Weighted cluster bounds for the infinite-U Hubbard model on the zigzag ladder at n = 3/4

Spin-½ electrons move on an infinite one-dimensional lattice, and the operators c are projected so that no site is doubly occupied. The bonds are of two types:
  α (first neighbours): j–(j+1), with t = 1
  β (second neighbours): j–(j+2), with t = 0.5
Each site has four bonds.

  H = −Σ_bonds t T_ij,

with T_ij = Σ_σ (c†_iσ c_jσ + h.c.) and n_i = n_i↑ + n_i↓. There are n = 3/4 electrons per site, and e is the ground-state energy per site. How well do clusters of 2 to 10 sites bound e from below?

Bounds are rounded outwards (lower ones down, upper ones up), and a tiny safety margin can shift even round values. Unless stated otherwise, gaps and percentages come from the printed numbers.

Single bonds. Sharing each site's terms equally among its bonds writes H − μ Σ n_i, with μ = 2, as a sum of two-site operators h.
  α, 1 per cell: h = −T_12 − 0.5(n_1 + n_2). With N = 0 to 2 electrons the lowest levels are 0, −1.5 and −1.
  β, 1 per cell: h = −0.5 T_12 − 0.5(n_1 + n_2). The levels are 0, −1 and −1.
A cell has ⟨Σ n_i⟩ = 0.75, so e ≥ −1.5 − 1 + 2 × 0.75 = −1.0000.

Upper bounds come from trial states. Uncorrelated sites, filled at random, have energy 0. A Fermi sea with one fixed spin direction on each site (a net spin of 0.38 per site) gives e ≤ −0.3569. Matrix-product states of bond dimension 16, 40 and 100 give e ≤ −0.5519, −0.5546 and −0.5551. A gap is the distance from a lower bound to −0.5551, relative to the energy 0.5551 gained over the uncorrelated sites.

Anderson's clusters. Averaging a ground state over the lattice's symmetries keeps its energy and gives equivalent terms equal means. So if a cluster operator h has the same total coefficient, for each type of term, as one cell of H − μ Σ n_i, then e − 0.75μ = ⟨h⟩, which is at least the lowest level λ of h over all sectors of particle number and Sᶻ. Each bound has its own best μ, and a cluster's means refer to a mixture of the lowest states of h with the right density. The table gives the lower bound on e when each total is shared equally, and when the shares are optimized.
row | sites | shape | bonds | largest sector | equal weights | optimized | gap | seconds
(a) | 0 1 2 | triangle | 2α 1β | 6 | −0.7501 | −0.7501 | 35% | <0.1
(b) | 0 1 2 3 | two triangles | 3α 2β | 12 | −0.7003 | −0.6642 | 20% | <0.1
(c) | 0 1 2 3 4 | three triangles | 4α 3β | 30 | −0.6387 | −0.6140 | 11% | <0.1
(d) | 0 1 2 3 4 5 | four triangles | 5α 4β | 90 | −0.6220 | −0.5963 | 7.4% | 0.1
(e) | 0 1 2 3 4 5 6 | five triangles | 6α 5β | 210 | −0.6122 | −0.5853 | 5.4% | 0.3
(f) | 0 1 2 3 4 5 6 7 | six triangles | 7α 6β | 560 | −0.6167 | −0.5840 | 5.2% | 0.6
(g) | 0 1 2 3 4 5 6 7 8 | seven triangles | 8α 7β | 1680 | −0.6001 | −0.5749 | 3.6% | 1
(h) | 0 1 2 3 4 5 6 7 8 9 | eight triangles | 9α 8β | 4200 | −0.5935 | −0.5702 | 2.7% | 7
With equal weights (f) loses to some smaller cluster. Optimized, (e) with 7 sites beats every equal-weight row.

Number the sites as listed, from 1. Row (b) has bonds α 12 23 34, β 13 24. Its optimized weights, at μ = 2.5, round to
  h = −0.91(T_12 + T_34)/2 − 0.09 T_23 − 0.5(T_13 + T_24)/2 − 1.16(n_1 + n_4)/2 − 1.34(n_2 + n_3)/2.
With 0, 1, 2, … electrons the lowest levels are about 0.00, −1.38, −2.33, −2.541, −2.500. The proved minimum gives e ≥ −2.5408 + 2.5 × 0.75 = −0.6658. A separate certificate, not shown, has less rounded coefficients, and its own minimum over all particle numbers gives −0.6642.

Row (c) has bonds α 12 23 34 45, β 13 24 35. Its optimized weights, at μ = 1.64, round to
  h = −0.47(T_12 + T_45)/2 − 0.53(T_23 + T_34)/2 − 0.27(T_13 + T_35)/2 − 0.23 T_24 − 0.33(n_1 + n_5)/2 − 0.84(n_2 + n_4)/2 − 0.47 n_3.
The levels are about 0.00, −1.05, −1.66, −1.845, −1.844, −1.64. The proved minimum gives e ≥ −1.8449 + 1.64 × 0.75 = −0.6149. A separate certificate with less rounded coefficients gives −0.6140.

Row (d) has bonds α 12 23 34 45 56, β 13 24 35 46. Its optimized weights, at μ = 1.86, round to
  h = −0.3(T_12 + T_56)/2 − 0.44(T_23 + T_45)/2 − 0.26 T_34 − 0.17(T_13 + T_46)/2 − 0.33(T_24 + T_35)/2 − 0.27(n_1 + n_6)/2 − 0.66(n_2 + n_5)/2 − 0.93(n_3 + n_4)/2.
The levels are about 0.00, −0.99, −1.59, −1.86, −1.993, −1.990, −1.86. The proved minimum gives e ≥ −1.9932 + 1.86 × 0.75 = −0.5982. A separate certificate with less rounded coefficients gives −0.5963.

Row (g) has bonds α 12 23 34 45 56 67 78 89, β 13 24 35 46 57 68 79. In its certificate, at μ = 1.719, h is the sum over rows of the coefficient times the average of the operators.
operators | equal share | mean at equal shares (uncertified) | optimized coefficient, rounded
T_ij on α bonds, total −1:
  T_12, T_89 | 1/4 | 0.35 | −0.104
  T_23, T_78 | 1/4 | 0.53 | −0.191
  T_34, T_67 | 1/4 | 0.49 | −0.314
  T_45, T_56 | 1/4 | 0.43 | −0.391
T_ij on β bonds, total −0.5:
  T_13, T_79 | 2/7 | 0.33 | −0.061
  T_24, T_68 | 2/7 | 0.29 | −0.133
  T_35, T_57 | 2/7 | 0.27 | −0.2
  T_46 | 1/7 | 0.30 | −0.106
n_i, total −1.719:
  n_1, n_9 | 2/9 | 0.86 | −0.074
  n_2, n_8 | 2/9 | 0.75 | −0.237
  n_3, n_7 | 2/9 | 0.68 | −0.44
  n_4, n_6 | 2/9 | 0.72 | −0.62
  n_5 | 1/9 | 0.74 | −0.348
The levels are about 0.00, −0.76, −1.26, −1.54, −1.73, −1.819, −1.864, −1.864, −1.831, −1.72. The proved minimum gives e ≥ −1.8642 + 1.719 × 0.75 ≥ −0.5750. A separate certificate with less rounded coefficients gives −0.5749. Equal weights let ⟨n_1⟩ exceed ⟨n_3⟩ by 0.18, and the optimum brings both to about 0.75.

Reweighting (g) gains 0.0252, or 56% of its gap at equal weights. By the unrounded bounds of separate runs, reweighting only n_i gives 47% of that gain and only T_ij gives 40%.

The gap 0.0198 of (g) splits among the terms of H by the difference of their uncertified means:
term | coefficient per site | mean in the bound | in the best trial state | part of the gap
T_ij on α bonds | −1 | 0.43304 | 0.42736 | 0.00568
T_ij on β bonds | −0.5 | 0.28369 | 0.25564 | 0.01403
These approximate parts add up to 0.01971.

Result: −0.5702 ≤ e ≤ −0.5551, a gap of 2.7%. The lower bound comes from row (h), by a separate certificate that is not shown. The best mean-field energy found, −0.3569, is too high by 0.1982 to 0.2133.